Torsional levels of (fluoromethyl)phosphine

Let φ be the F–C–P–(lone pair) dihedral angle of (fluoromethyl)phosphine (SMILES FCP). In cm⁻¹, on 2π-periodic functions,

H = −F d²/dφ² + V, F = 5.41, V = 900 + 62 cos φ − 394 cos 2φ + 429 cos 3φ − 15 cos 4φ.

V was fitted to MP2/def2-TZVPP energies along a relaxed scan (rms error 5 cm⁻¹), and F to the inverse reduced moment of inertia; the rounded numbers define H. Let E₀ < E₁ < … be the levels whose states are even in φ. Bound the ground level E₀ and the spacings above it, and find what they prove about the shape of (fluoromethyl)phosphine. All claims are about this model, not about experiment.

Bounds, including derived ones, the tabulated min U and any figure marked "at least", are rounded outwards (lower ones down, upper ones up). Percentages come from the printed numbers.

Between 0° and 180°, V peaks at 0° (982.0) and 112° (1551.6). The well at 49° has V = 650.09 and V″ = 2726.5, so its harmonic quantum is √(2·5.41·2726.5) = 171.76 and its harmonic ground level 735.97. The well at 180° has V = 0.00 and V″ = 5739.0, so its harmonic quantum is √(2·5.41·5739.0) = 249.19 and its harmonic ground level 124.60.

For any S(φ), Barta's inequality with exp S gives E₀ ≥ min U, where U = V − 5.41(S″ + S′²). A cosine series S makes U a polynomial in cos φ, whose minimum is checked by Sturm's theorem.

S = −12.2 cos φ gives U ≈ 497.4 − 4.0 cos φ + 8.6 cos 2φ + 429.0 cos 3φ − 15.0 cos 4φ, with the minima 69.0 at 61° and 66.0 at 180°.

S = −14.334 cos φ + 2.048 cos 2φ gives a U with the minima 121.8676 at 86° and 121.8329 at 172°.

S = −14.1080486 cos φ + 2.2243226 cos 2φ + 0.0526037 cos 3φ gives a U with the minima 121.897637 at 114°, 121.897609 at 165° and 121.897610 at 180°.

cosines in S | best min U found | distance to the upper bound 121.897732, relative to the zero-point energy 122 | time
1 | 66.0 | 46% | 80 ms
2 | 121.832 | 0.054% | 100 ms
3 | 121.89760 | 0.00011% | 200 ms

Excited levels need another argument. Keep cos mφ for m ≤ M. Within the omitted waves H ≥ 5.41m², and only the first 4 of them couple back, so a finite matrix bounds every level from below. That floor passes E₂ only from m ≈ √(731.9/5.41) = 11.6. The upper ends are Ritz values, and the results after this table use M = 28. Rows that would repeat the one above are left out.

M | E₀ | E₂ | time
4 | [−95, 229] | [225, 945] | 6 ms
8 | [95, 131] | [449, 735] | 7 ms
12 | [121.58, 122.20] | [731.849, 731.875] | 10 ms
16 | [121.8959, 121.9010] | [731.868395, 731.868481] | 10 ms
20 | [121.897727, 121.897745] | [731.868439, 731.868440] | 20 ms
24 | [121.897731, 121.897732] | [731.868439, 731.868440] | 20 ms

In this table Barta's bound with 3 cosines is passed at M = 20. The lowest harmonic level, 124.60, is too high by at least 2.6.

With E₁ in [586.5304, 586.5305], the spacing E₁ − E₀ is 464.63 to 464.64. The same truncation works in the other sector, where the bounds are subtracted before rounding. Among sin mφ, the lowest level is 238.16 to 238.17 above E₀. E₀ is about 860.1 below the lowest peak, at 0°.

Which levels belong to the well at 49°? A Ritz vector's residual, over the certified distance to the neighbouring levels, bounds the error in any probability (Davis–Kahan), here by 4×10⁻⁵. The weights from 0° to 112°, with its symmetric images, are:

level | energy | weight
E₀ | [121.897731, 121.897732] | ≤ 0.001
E₁ | [586.5304, 586.5305] | ≤ 0.001
E₂ | [731.868439, 731.868440] | ≥ 0.999

So E₂ is the first of these levels to lie mostly in that range, and it is below the well's rim, 1551.6. That conformer of (fluoromethyl)phosphine is 609.97 to 609.98 cm⁻¹ above the ground level. Against the well at 180°, the minima alone would say 650.09, and the harmonic levels 611.37.

Gaps and ratios use the printed bounds unless stated. Intermediate decimals and uncertified values are each rounded from full precision.